The transverse-field Ising model on a polyhedron of 10 triangles and 2 quadrilaterals, at Γ = 3

With Pauli matrices on 9 sites, H = C − Γ Σ Xᵢ and C = Σ J ZᵢZⱼ over 19 bonds:
J = 2 on 1–7, 2–4, 2–7, 3–4
J = 1 on 2–6, 4–5, 4–9, 5–6, 5–9, 6–8, 7–8, 7–9, 8–9
J = −1 on 1–2, 1–9, 2–3, 3–9, 4–6, 6–7
Bound the lowest energy E₀.

Bounds are rounded outwards (lower ones down, upper ones up), and the values g(b) are rounded down before they are summed. Errors come from the printed bounds.

C is least, −19, in 2 configurations, such as {4,6,7} down, which frustrates 5–9, 8–9. So −19 − 9×3 = −46 ≤ E₀ ≤ −27, the energy with every X = 1. Give each site half of its bonds' energy, of size at most ½Σ|J|. Xᵢ anticommutes with that, so E₀ ≥ −2×√(3² + 1.5²) − 2×√(3² + 2²) − √(3² + 2.5²) − √(3² + 3²) − 3×√(3² + 3.5²) ≥ −35.897.

No off-diagonal element is positive, so E₀ ≥ min Hψ/ψ over configurations, for any ψ > 0 (Barta). Take ψ = r^(C/2) with r = 0.8474. If flipping site i raises C by 2bᵢ, then Hψ/ψ = Σ g(bᵢ) with g(b) = −b/2 − 3×0.8474ᵇ, which is at least −4.442 at b = 7, −4.111 at 6, −3.811 at 5, −3.547 at 4, −3.326 at 3, −3.155 at 2, −3.043 at 1, −3 at 0, −3.041 at −1, −3.178 at −2, −3.431 at −3, −3.818 at −4, −4.366 at −5, −5.102 at −6, −6.061 at −7. The worst configuration at each value of C:
C | configurations | down spins of the worst | Hψ/ψ
−19 | 2 | {4,6,7} | 3g(7) + g(5) + 2g(4) + g(2) + 2g(1) ≥ −33.472
−17 | 4 | {4,5,6,7} | 2g(7) + g(5) + 3g(4) + g(3) + g(1) + g(−1) ≥ −32.746
−15 | 4 | {4…8} | g(7) + g(6) + 2g(5) + 2g(4) + g(1) + 2g(−1) ≥ −32.394
−13 | 2 | {4,5,7,8} | g(6) + g(5) + 2g(4) + 2g(3) + 2g(1) + g(−1) ≥ −30.795
−11 | 12 | {1,4,6,7} | g(7) + 2g(5) + g(4) + g(3) + 2g(1) + g(0) + g(−4) ≥ −31.841
−9 | 18 | {4,7} | 3g(5) + 2g(4) + g(2) + 2g(−1) + g(−5) ≥ −32.13
−7 | 26 | {5,6,7} | g(7) + g(4) + g(3) + g(2) + 3g(1) + g(0) + g(−5) ≥ −30.965
−5 | 52 | {4,6} | g(7) + g(4) + 2g(3) + g(1) + 2g(0) + g(−1) + g(−7) ≥ −32.786
−3 | 50 | {1,2,3} | g(7) + 2g(3) + 2g(2) + g(1) + 2g(−3) + g(−6) ≥ −32.411
−1 | 64 | {2,4…8} | g(6) + 2g(2) + 2g(1) + 3g(−1) + g(−7) ≥ −31.691
1 | 80 | {4} | g(5) + g(4) + g(1) + 2g(0) + g(−1) + 2g(−3) + g(−5) ≥ −30.67
3 | 66 | {3,4,6} | 2g(3) + 2g(1) + g(0) + g(−1) + g(−2) + g(−4) + g(−7) ≥ −31.836
5 | 64 | {1,3,5} | g(3) + 2g(1) + 2g(0) + g(−1) + g(−3) + g(−4) + g(−7) ≥ −31.763
7 | 42 | {5,6} | g(1) + 3g(0) + 3g(−1) + g(−5) + g(−7) ≥ −31.593
9 | 18 | {6} | g(1) + 2g(0) + 3g(−1) + g(−2) + 2g(−7) ≥ −33.466
11 | 8 | {1,3} | 2g(0) + 3g(−1) + 2g(−3) + g(−6) + g(−7) ≥ −33.148
So Barta's bound is E₀ ≥ −33.472.

The eigenvector certifies −30.87090 ≤ E₀ ≤ −30.87089. It has mean X ≈ 0.79, and weight ≈ 0.13 on the 2 minima of C. Optimized Barta and Rayleigh bounds, with sizes counted after symmetry, and errors from that upper end relative to the 3.87089 that it gains below −27:
  log ψ ∝ C (1 parameter): −33.467 (67%) and −30.626 (6.3%)
  a weight per bond (10 parameters): −32.358 (38%) and −30.716 (4.0%)
  + ZᵢZⱼ at distance 2 (21 parameters): −31.488 (16%) and −30.846 (0.64%)
  + any function of each bᵢ (39 parameters, 0.1 s): −31.031 (4.1%) and −30.8682 (0.069%)
Minimizing ⟨H⟩ subject only to ⟨O†O⟩ ≥ 0 needs no enumeration. It gives −31.370 (13%; 69 moments) with O spanned by 1 and single Paulis, −31.370 (13%; 182 moments) with bond ZZ too and −30.886 (0.39%; 1273 moments, 2 s) with all bond strings.

The two simple lower bounds at other fields, each retuned, with wC shared out among the sites and the rest bounded by C's minimum:
Γ | w | anticommutation ≥ | r | Barta ≥ | E₀ ≤
0.25 | 0.15 | −20.32 | 0.57 | −19.45 | −19.11
1 | 0.55 | −24.26 | 0.711 | −21.90 | −20.62
10 | 1 | −93.16 | 0.9497 | −91.92 | −90.84